Density-matrix bounds for quintet OsH⁺ as its bond stretches, (8e, 7o)

The bond length is set to r = 1.4, 1.6, 1.9, 2.3, 2.7, 3.2 and 4 Å. At each point H is the Coulomb Hamiltonian of 8 electrons in the 7 natural orbitals of a ⁵B₁ CASSCF/def2-SVP (core potential on Os) solution, with 4 inner orbitals (2 a₁, 1 b₁, 1 b₂) kept full. This finite model is defined by its integrals in double precision, and its lower bounds say nothing about the continuum.

Orbitals at 1.6 Å (C2v labels; main atomic weights):
1 (b₁): Os 5dπ
2 (a₁): σ; H 1s 53%, Os 5d 34%
3 (a₂): Os 5dδ
4 (a₁): σ on Os; Os 5d 52%, Os 6s 41%
5 (b₂): Os 5dπ
6 (a₁): Os 5dδ
7 (a₁): σ*; H 1s 40%, Os 6s 39%

E(r) is H's lowest quintet eigenvalue, in millihartree (mEh) from −90.130 hartree. The correlation energy will mean its depth below Φ, the high-spin determinant of these orbitals with most weight in that state. How do the lower bounds hold up along this path, and what do they prove about its shape?

Energy bounds are rounded outwards (lower ones down, upper ones up). The gaps and percentages that follow come from the printed numbers, and are rounded up where marked ≤.

⟨H⟩ is linear in the one- and two-electron density matrices (the moments), so its minimum under conditions that every state obeys is a lower bound, here certified in interval arithmetic. The minimizing moments are called the optimum. With annihilators a, occupations n = a†a and their total N, ⟨B†B⟩ ≥ 0 for any linear combination B of monomials aa (D), a†a† (Q) or a†a (G). For aaa (T1) or a†aa (T2), the three-electron terms cancel in ⟨B†B + BB†⟩ ≥ 0. With S_z = S = 2, the sum rules are ⟨X(N↑ − 6)⟩ = ⟨X(N↓ − 2)⟩ = ⟨XS₊⟩ = 0 for X = 1 or a†a.

Full CI gives the trial state Ψ (⁵B₁), which is numerically exact, so the gaps below are the lower bounds' own slack.
r | natural occupations | weight of Φ | correlation energy | E ≤
1.4 Å | 2.00 1.96 1.00 1.00 1.00 1.00 0.04 | 0.97 | 25.5 | −6.613
1.6 Å | 2.00 1.94 1.00 1.00 1.00 1.00 0.06 | 0.96 | 30.0 | −29.599
1.9 Å | 2.00 1.88 1.00 1.00 1.00 1.00 0.12 | 0.92 | 39.8 | −17.932
2.3 Å | 2.00 1.71 1.00 1.00 1.00 1.00 0.29 | 0.80 | 62.3 | 12.467
2.7 Å | 2.00 1.46 1.00 1.00 1.00 1.00 0.54 | 0.62 | 96.2 | 30.924
3.2 Å | 2.00 1.23 1.00 1.00 1.00 1.00 0.77 | 0.44 | 141 | 39.063
4 Å | 2.00 1.08 1.00 1.00 1.00 1.00 0.92 | 0.34 | 190 | 41.806
At 3.2 Å and 4 Å, Φ is a poor reference. It may lie well above the Hartree–Fock determinant, which would make the relative gaps there look smaller.

Lower bounds, with each gap as a share of the correlation energy:
r | DQ | DQG | DQG+T1 | DQG+T1+T2
1.4 Å | −18.82 (48%) | −6.908 (1.2%) | −6.614 (≤ 0.0040%) | −6.614 (≤ 0.0040%)
1.6 Å | −42.99 (45%) | −30.072 (1.6%) | −29.600 (≤ 0.0034%) | −29.600 (≤ 0.0034%)
1.9 Å | −34.13 (41%) | −18.805 (2.2%) | −17.933 (≤ 0.0026%) | −17.933 (≤ 0.0026%)
2.3 Å | −29.0 (67%) | 10.694 (2.8%) | 12.457 (0.016%) | 12.466 (≤ 0.0017%)
2.7 Å | −39.1 (73%) | 28.35 (2.7%) | 30.911 (0.014%) | 30.922 (≤ 0.0021%)
3.2 Å | −44.2 (59%) | 36.12 (2.1%) | 39.058 (0.0035%) | 39.062 (≤ 0.00071%)
4 Å | −44.1 (45%) | 38.69 (1.6%) | 41.805 (≤ 0.00053%) | 41.805 (≤ 0.00053%)
mean seconds | 0.1 | 0.2 | 0.6 | 3.7

Next is the DQG optimum, uncertified. An eigenvalue is the least value of a condition's mean square over B with coefficients of norm 1 (– if above −10⁻⁵). At 3.2 Å and 4 Å another quintet is so close that the optimum may resemble a mixture of states.
r | DQG gap | largest difference from Ψ's occupations | T1 eigenvalue | T2 eigenvalue | gap closed by T1
1.4 Å | 0.295 | 0.0092 | −0.0028 | −0.0061 | 99.7%
1.6 Å | 0.473 | 0.017 | −0.0043 | −0.0096 | 99.8%
1.9 Å | 0.873 | 0.041 | −0.0064 | −0.012 | 99.9%
2.3 Å | 1.773 | 0.10 | −0.016 | −0.014 | 99.4%
2.7 Å | 2.574 | 0.16 | −0.028 | −0.021 | 99.5%
3.2 Å | 2.943 | 0.16 | −0.036 | −0.023 | 99.8%
4 Å | 3.116 | 0.16 | −0.037 | −0.025 | 99.97%

At 1.6 Å, Ψ has the leading weights |2211110⟩ 0.961, |2011112⟩ 0.024, |2111111⟩ 0.010 (digits are occupations of that point's natural orbitals, in order). The DQG optimum violates T2, for example on orbitals 2 [σ], 5 [Os 5dπ] and 7 [σ*]. Take B₁ = a†₂↑a₇↑a₅↓, B₂ = n₂↓a₅↓ and B₃ = a†₇↓a₅↓a₂↓ (braces are anticommutators).
rounded mean of | Ψ | DQG
{B₁†, B₁} = (1−n₂↑)n₅↓n₇↑ + n₂↑(1−n₅↓)(1−n₇↑) = n₂↑ − n₂↑n₅↓ − n₂↑n₇↑ + n₅↓n₇↑ | 0.9644 | 0.9672
{B₂†, B₂} = n₂↓n₅↓ + n₂↓(1−n₅↓) | 0.9657 | 0.9654
{B₃†, B₃} = n₂↓n₅↓(1−n₇↓) + (1−n₂↓)(1−n₅↓)n₇↓ | 0.0269 | 0.0235
{B₁†, B₂} = [n₂↓n₅↓ + n₂↓(1−n₅↓)]a†₇↑a₂↑ = n₂↓a†₇↑a₂↑ | 0.0566 | 0.0593
{B₁†, B₃} = −[n₅↓ + (1−n₅↓)]a†₇↑a†₇↓a₂↓a₂↑ = −a†₇↑a†₇↓a₂↓a₂↑ | 0.1504 | 0.1510
{B₂†, B₃} = −(1 − n₅↓)a†₇↓a₂↓ | 0.0649 | 0.0678
For B = 2B₁ + B₂ − 12B₃, the last column gives ⟨B†B + BB†⟩ = 4×0.9672 + 0.9654 + 144×0.0235 + 4×0.0593 − 48×0.1510 − 24×0.0678 = −0.4198, against 0.1465 in Ψ. Alone, this 3×3 block gives E ≥ −30.069, closing 0.6% of the gap.

That optimum also violates T1, for example on orbitals 2 [σ], 5 [Os 5dπ] and 7 [σ*]. Take B₁ = a₇↓a₇↑a₅↓ and B₂ = a₅↓a₂↓a₂↑.
rounded mean of | Ψ | DQG
{B₁†, B₁} = n₅↓n₇↑n₇↓ + (1−n₅↓)(1−n₇↑)(1−n₇↓) = 1 − n₅↓ − n₇↑ − n₇↓ + n₅↓n₇↑ + n₅↓n₇↓ + n₇↑n₇↓ | 0.9610 | 0.9633
{B₂†, B₂} = n₂↑n₂↓n₅↓ + (1−n₂↑)(1−n₂↓)(1−n₅↓) | 0.0256 | 0.0215
{B₁†, B₂} = [n₅↓ + (1−n₅↓)]a†₇↑a†₇↓a₂↓a₂↑ = a†₇↑a†₇↓a₂↓a₂↑ | −0.1504 | −0.1510
In the last column the cross term's size exceeds the Cauchy–Schwarz limit √(0.9633×0.0215) = 0.1439. For B = B₁ + 6B₂, ⟨B†B + BB†⟩ = 0.9633 + 36×0.0215 − 12×0.1510 = −0.0747, against 0.0778 in Ψ. Alone, this 2×2 block gains next to nothing.

At 4 Å, where the DQG gap is largest in mEh, Ψ has the leading weights |2111111⟩ 0.394, |2211110⟩ 0.341, |2011112⟩ 0.265. The DQG optimum violates T1, for example on orbitals 1 [Os 5dπ] and 5 [Os 5d]. For B = a₅↓a₅↑a₁↓, {B†, B} = n₁↓n₅↑n₅↓ + (1−n₁↓)(1−n₅↑)(1−n₅↓) = 1 − n₁↓ − n₅↑ − n₅↓ + n₁↓n₅↑ + n₁↓n₅↓ + n₅↑n₅↓ has the rounded mean 0.000 in Ψ, but −0.028 in that optimum. Alone, this inequality gives E ≥ 38.88, closing 6.1% of the gap.

That optimum also violates T2, for example on orbitals 1 [Os 5dπ] and 3, 5 [Os 5d]. Take B₁ = a†₃↓a₅↓a₁↓ and B₂ = a†₃↑a₅↑a₁↓.
rounded mean of | Ψ | DQG
{B₁†, B₁} = n₁↓(1−n₃↓)n₅↓ + (1−n₁↓)n₃↓(1−n₅↓) = n₃↓ − n₁↓n₃↓ + n₁↓n₅↓ − n₃↓n₅↓ | 0.033 | 0.025
{B₂†, B₂} = n₁↓(1−n₃↑)n₅↑ + (1−n₁↓)n₃↑(1−n₅↑) | 0.033 | 0.015
{B₁†, B₂} = −[n₁↓ + (1−n₁↓)]a†₃↑a†₅↓a₅↑a₃↓ = −a†₃↑a†₅↓a₅↑a₃↓ | −0.033 | −0.033
In the last column the cross term's size exceeds the Cauchy–Schwarz limit √(0.025×0.015) = 0.019. For B = B₁ + B₂, ⟨B†B + BB†⟩ = 0.025 + 0.015 − 2×0.033 = −0.026, against 0.000 in Ψ. Alone, this 2×2 block gives E ≥ 38.74, closing 1.6% of the gap.

One point's lower bound and another's upper bound enclose E(4 Å) − E(1.6 Å), which the trial energies put at 71.405.
conditions | at least | at most | width over that
DQG | 38.69 − (−29.599) = 68.289 | 41.806 − (−30.072) = 71.878 | 5.0%
DQG+T1 | 41.805 − (−29.599) = 71.404 | 41.806 − (−29.600) = 71.406 | 0.0028%
DQG+T1+T2 | 41.805 − (−29.599) = 71.404 | 41.806 − (−29.600) = 71.406 | 0.0028%
DQG proves that 1.6 Å is the lowest of these points in this orbital space, whereas DQ cannot rule out 1.9 Å, 2.7 Å, 3.2 Å or 4 Å.